Grand potential of free fermions on the medial martini lattice with two types of bond at T = 1

The infinite medial martini lattice has sites A to F in each cell (r₁,r₂). With a bare letter meaning cell 0, the bonds of type 1 are the translates of A–B, A–C, B–C, B–D, B–E, C–D, C–F, D–E and D–F; those of type 2 are the translates of A–E(1,−1), A–F(0,−1) and E–F(−1,0). Spinless fermions hop with the one-particle matrix h, whose elements are −2 on type 1 and −1 on type 2, at zero chemical potential. With Boltzmann's constant 1, bound W = −T ln 2 − Ω, where Ω is the grand potential per site.

Bounds are rounded outwards (lower ones down, upper ones up), and the gaps between them come from the printed numbers. The factor by which the site weights grow is rounded up to a multiple of 1/2.

Over h's eigenvalues ε, Ω = ⟨ε⟩/2 − T⟨ln 2cosh(ε/2T)⟩. So W is the mean of g(x) = ln cosh((1/2)√x) over the spectrum of x = h². As a sum of T ln(1 + x/ν²) over Matsubara frequencies ν, g has derivatives of alternating sign. The absolute entries of h map the site weights (3, 4, 4, 4, 3, 3) to (22, 28, 28, 28, 22, 22), at most 15/2 times as much, so x ≤ 225/4.

Summing the squares in a row of hᵏ gives the diagonal of h²ᵏ.
At A, E and F, h²: 2×2² + 2×1² = 10; h⁴: 10² + 8² + 4×4² + 4×2² + 2×1² = 246; h⁶: 2×52² + 32² + 2×24² + 2×19² + 18² + 2×8² + 4×6² + 8×4² = 9030.
At B, C and D, h²: 4×2² = 16; h⁴: 16² + 3×8² + 2×4² + 4×2² = 496; h⁶: 2×72² + 2×52² + 48² + 32² + 2×8² + 4×6² + 8×4² = 19504.

For k = 0, 1, …, the moments mₖ = ⟨xᵏ⟩ begin 1, 13, 371, 14267, 605291, 26508603, 1176480651, 52649664731. The means of (225/4 − x)xᵏ begin 173/4, 1441/4, 26407/4, 788911/4, 30156063/4, 1258513071/4.

A Gauss, Radau or Lobatto rule replaces the spectrum by a few weighted nodes with the same moments up to order K, fixing none, one or both ends of x's range as nodes. The others are the roots of a polynomial that is orthogonal under the weight which vanishes at those ends. The rule integrates a Hermite interpolant of g, whose remainder has one sign, so rules with a node at 0 give lower bounds and the others upper bounds.
K = 1: Lobatto gives (173/225) g(0) + (52/225) g(225/4), so W ≥ 0.706.
   Gauss gives g(13), so W ≤ 1.137.
K = 2: Radau gives (202/371) g(0) + (169/371) g(371/13), so W ≥ 0.903.
   Radau gives 0.9025 g(1441/173) + 0.09746 g(225/4) ≈ 0.726 + 0.298, so W ≤ 1.024.
K = 3: Lobatto gives 0.4194 g(0) + 0.51836 g(18.325) + 0.06224 g(225/4) ≈ 0 + 0.757 + 0.190, so W ≥ 0.947.
   Gauss, from the roots of 101x² − 4722x + 23915, gives 0.79482 g(5.7789) + 0.20518 g(40.974) ≈ 0.473 + 0.515, so W ≤ 0.988.
K = 4: Radau, from the roots of 23915x² − 1287863x + 10507836, gives 0.25106 g(0) + 0.5865 g(10.03) + 0.16247 g(43.83) ≈ 0 + 0.546 + 0.425, so W ≥ 0.971.
   Radau, from the roots of x² − 39.499x + 176.37, gives 0.7535 g(5.132) + 0.21618 g(34.367) + 0.03028 g(225/4) ≈ 0.406 + 0.484 + 0.093, so W ≤ 0.983.
K = 5: Lobatto, from the roots of x² − 51.4734x + 395.800, gives 0.2325 g(0) + 0.5942 g(9.409) + 0.16484 g(42.064) + 0.008448 g(225/4) ≈ 0 + 0.5265 + 0.4205 + 0.0258, so W ≥ 0.9728.
   Gauss, from the roots of 1319041x³ − 80190053x² + 1007698356x − 2168326912, gives 0.48733 g(2.7102) + 0.36060 g(13.651) + 0.15207 g(44.433) ≈ 0.1493 + 0.4251 + 0.4016, so W ≤ 0.9760.

Gaps are relative to the last row's midpoint, W ≈ 0.974, and some odd K are skipped.
K | W ≥ | W ≤ | gap/W
6 | 0.9736 | 0.9749 | 0.13%
7 | 0.97403 | 0.97449 | 0.047%
8 | 0.97428 | 0.97443 | 0.015%
10 | 0.974303 | 0.974319 | 0.0016%
12 | 0.9743135 | 0.9743150 | 0.00015%
13 | 0.97431373 | 0.97431425 | 5.3×10⁻⁵%
These rules and 20 exact moments took 0.2 s. The high-temperature series begins with about 1.625 − 1.932 + 4.954 − 15.95 ≈ −11.30, with growing terms. At K = 8, knowing only x ≤ 225/2 gives W ≤ 0.97446, and having no ceiling W ≤ 0.97449, which multiply the gap by 1.2 and 1.4.

Now reverse the hopping's sign on the C–D and A–F(0,−1) bonds.
At A and E, h²: 2×2² + 2×1² = 10; h⁴: 10² + 4×4² + 4×2² + 2×1² = 182; h⁶: 2×36² + 2×19² + 16² + 14² + 3×8² + 2×6² + 8×4² + 2×2² = 4166.
At B, h²: 4×2² = 16; h⁴: 16² + 8² + 2×4² + 4×2² = 368; h⁶: 2×56² + 2×36² + 16² + 2×8² + 8×4² + 4×2² = 9392.
At C and D, h²: 4×2² = 16; h⁴: 16² + 8² + 2×4² + 4×2² = 368; h⁶: 56² + 52² + 40² + 36² + 2×16² + 2×6² + 8×4² + 2×2² = 9456.
At F, h²: 2×2² + 2×1² = 10; h⁴: 10² + 8² + 4×4² + 4×2² + 2×1² = 246; h⁶: 2×52² + 2×19² + 18² + 2×8² + 8×4² + 4×2² = 6726.
The moments become 1, 13, 857/3, 7227, 193131, 15859249/3, …, first differing at m₂. With the same K for both models, it takes K = 3 to prove that this lowers Ω, by W ≥ 0.994 against the old bound, W ≤ 0.988.